The magnetization curve of the spin-(1, 3/2, 1) Heisenberg chain of linked isosceles triangles

Each cell n ∈ ℤ has spins aₙ, bₙ and cₙ of lengths 1, 3/2 and 1 (ħ = 1), and

H = H₀ − h Sᶻ_total, with H₀ = Σₙ [aₙ·bₙ + bₙ·cₙ + 0.5 aₙ·cₙ + 0.75 cₙ·aₙ₊₁].

Bound M, the ground state's Sᶻ per cell, for h ≥ 0.

Bounds on energies, M and h are rounded outwards (lower ones down, upper ones up). Widths come from the printed bounds.

Let e(h) be the ground-state energy per cell. At h = 2.4, the translates of

K = a₂·b₂ + b₂·c₂ + 0.5 a₂·c₂ + 0.375 c₁·a₂ + 0.375 c₂·a₃ − 2 aᶻ₂ − 0.4 aᶻ₃ − 2.4 bᶻ₂ − 0.25 cᶻ₁ − 2.15 cᶻ₂

add up to H. The lowest sectors of K begin at −6.163 for total Sᶻ = ½ (61 states), −6.404 for 3/2 (49), −6.4412 for 5/2 (31) and −6.270 for 7/2 (15). So e(2.4) ≥ −6.442.

Below, L ≤ e comes in the same way from clusters of up to six spins, with the best added operator that cancels between translates. These are separate certificates, which are not printed, and L(2.4) = −6.373 improves on the bound from K. A matrix-product state with ⟨H₀⟩ ≤ ε and magnetization m (both rounded safely) gives e ≤ U = ε − hm, rounded up. Reversing all spins shows that M ≥ 0 for h > 0. A ground state at h is a trial state at h′, so (h′ − h)M ≤ U(h) − L(h′), and the best h′ on each side gives the last column. A cluster certificate proves M = 3.5 for h > 4.303.

h | ε | m | U | L | proved M
0 | −4.6399 | 0 | −4.6399 | −4.744 | within ±0.24
0.4 | −4.6106 | 0.1356 | −4.6648 | −4.751 | 0 to 0.41
0.8 | −4.4749 | 0.3562 | −4.7598 | −4.826 | 0.02 to 0.67
1.2 | −4.1799 | 0.6496 | −4.9594 | −5.026 | 0.33 to 0.99
1.6 | −3.7313 | 0.9703 | −5.2837 | −5.353 | 0.64 to 1.30
2 | −3.1826 | 1.2754 | −5.7334 | −5.8 | 0.95 to 1.60
2.4 | −2.5207 | 1.5761 | −6.3033 | −6.373 | 1.25 to 1.88
2.8 | −1.6683 | 1.9035 | −6.9981 | −7.053 | 1.56 to 2.19
3.2 | −0.6127 | 2.2553 | −7.8296 | −7.872 | 1.94 to 2.54
3.6 | 0.4199 | 2.5604 | −8.7975 | −8.845 | 2.31 to 2.78
4 | 1.6122 | 2.8741 | −9.8842 | −9.909 | 2.59 to 3.17
4.4 | 4.25 | 3.5 | −11.15 | −11.15 | 3.5

The trial magnetization rises at every step of this grid until it saturates.

At h = 2, the rows 1.6 and 2.4 give (−5.353 + 5.7334)/0.4 ≤ M ≤ (−5.7334 + 6.373)/0.4. That interval depends on the cluster (a run of sites in the order a₁, b₁, c₁, a₂, …) as follows.

best of up to three clusters of each length, by the sum of both L | L(1.6) | L(2.4) | M(2) | width, as a part of saturation | time
a₁…a₂ | −5.561 | −6.505 | 0.43 to 1.93 | 43% | 0.2 s
a₁…b₂ | −5.383 | −6.388 | 0.87 to 1.64 | 22% | 0.9 s
first table (up to 6 spins) | −5.353 | −6.373 | 0.95 to 1.60 | 19% | 11 s

The rounded table can't prove an exactly flat plateau, but it limits how wide one can be. A state of magnetization M has ⟨H₀⟩ ≥ L + hM for every row of the first table. To be a ground state it must lie at or below every trial energy, which is possible only between the fields listed here for chosen values of M.

M | ⟨H₀⟩ ≥ | lowest h | highest h
1/2 | −4.426 | (−4.426 + 4.6106)/(0.5 − 0.1356) ≥ 0.50 | (−3.7313 + 4.426)/(0.9703 − 0.5) ≤ 1.48
3/2 | −2.773 | (−2.773 + 3.1826)/(1.5 − 1.2754) ≥ 1.82 | (−1.6683 + 2.773)/(1.9035 − 1.5) ≤ 2.74
5/2 | 0.155 | (0.155 + 0.6127)/(2.5 − 2.2553) ≥ 3.13 | (1.6122 − 0.155)/(2.8741 − 2.5) ≤ 3.90